Is there a gap in a qutrit chain with the move 02 ↔ 11?

Each site of an infinite chain has the states |0⟩, |1⟩, |2⟩, and H = Σhᵢ, where hᵢ acts on 2 consecutive sites as P₁ + P₂, with orthogonal projectors on
P₁: 3|02⟩ − |11⟩
P₂: the span of |20⟩, |21⟩
Bound Δ, the infimum of the positive spectrum over all finite defects and domain walls between zero-energy states.

All bounds are rounded outwards (lower ones down, upper ones up). The percentage width comes from the printed bounds.

The moves conserve the count N(1) + 2N(2). Up to period 3, the repeating patterns on which no term acts are 0, 2, 01 and 001.

Upper bounds. H maps a finite defect in such patterns only to other shapes and positions of it, and any positive level among these is at least Δ. A search of thousands of defects for low levels gave these examples:
- …000 222… and …000 11 222… form a closed class, which stays in place. On it 10H = [[9,−3], [−3,1]]. Here there is 1 zero mode, and the next level is 1.
- …000 2 000… and …000 11 000… form a closed class, which stays in place. On it 10H = [[19,−3], [−3,1]]. Here the lowest level is (10 − 3√10)/10 ≤ 0.05132.
- …000 10 222…, …000 111 222… and …000 21 222… form a closed class, which stays in place. On it 10H = [[9,−3,0], [−3,2,−3], [0,−3,19]]. Here the lowest level is (10 − √91)/10 ≤ 0.0460608.

On 3 sites, h₁+h₂ splits the strings on which it acts into connected classes:
002 011 (and 1 more with this spectrum): [[9,−3], [−3,1]]/10, eigenvalues 0, 1
020 110: [[19,−3], [−3,1]]/10, characteristic polynomial 10x² − 20x + 1, eigenvalues (10 − 3√10)/10, (10 + 3√10)/10
021 102 111: [[19,0,−3], [0,9,−3], [−3,−3,2]]/10, characteristic polynomial (x − 1)(100x² − 200x + 9), eigenvalues (10 − √91)/10, 1, (10 + √91)/10
120 (and 7 more with this spectrum): 1
202 211: [[19,−3], [−3,11]]/10, eigenvalues 1, 2

A short certificate, checked exactly, is M = 0.79{h₁,h₂} + 0.21{h₂,h₃} + {h₁,h₃} + ΣᵢΣ_P aᵢ(P) Pᵢ ≥ 0, where h = ΣP:
projector | a₁, a₂, a₃ | 1 − Σa
P₁ | 0.74, 0.22, 0.027 | 0.013
P₂ | 0.001, 0.79, 0.196 | 0.013
The anticommutators have total weight 1 at each distance up to 2, as in H², and farther terms commute and have products ≥ 0. So the translates of M add up to at most H² − 0.013H, and Δ ≥ 0.013.

Lower bounds. Let εₘ be the least nonzero level of m consecutive terms with open ends. Terms more than 1 apart commute, so their products are ≥ 0, and ‖h‖ ≤ 1. Squaring the block and adding its translates, as Knabe did, then gives Δ ≥ (mεₘ − 1)/(m − 1), which no length below makes positive. More flexibly, a semidefinite program makes Σᵢⱼhᵢhⱼ/(m − |i − j|) − γΣhᵢ/m + Y⊗1 − 1⊗Y ≥ 0 on the block, where Y acts on the excited states of m − 1 terms, within each class of strings that they connect. Over all translates Y cancels and only distant products are missing, so H² ≥ γH and Δ ≥ γ.
m | largest matrix | εₘ ≥ | in the class of | unknowns in Y | γ | seconds
2 | 3 | 0.0460 | 021 | 3 | fails (≈ −0.054) | 0.01
3 | 5 | 0.0460 | 0021 | 22 | 0.0460607 | 0.08
4 | 8 | 0.0460 | 00021 | – | not run | 0.03
5 | 13 | 0.0460 | 000021 | – | not run | 0.07
6 | 21 | 0.0460 | 0000021 | – | not run | 0.3
7 | 34 | 0.0460 | 00000021 | – | not run | 0.5

What mattered at m = 3. Each version of that inequality is limited by a worst block state (uncertified), whose products at distance 0, 1, … add up to about the best γ, in units of its energy. With Y = 0 it has 25, 50, 25% of its energy on successive terms (averaged over degenerate states), whereas Y forces equal shares.
version | % of its energy in the leading parts of h | products by distance | γ
Y = 0 | P₁: 51, P₂: 49 | 1.000, −1.431, ≈0 | none
no products beyond distance 1 | P₁: 51, P₂: 49 | 1.0000, −0.9539 | 0.0460607
full | P₁: 51, P₂: 49 | 1.0000, −0.9539, ≈0 | 0.0460607

So 0.0460607 ≤ Δ ≤ 0.0460608, a width of under 0.001% of the upper bound.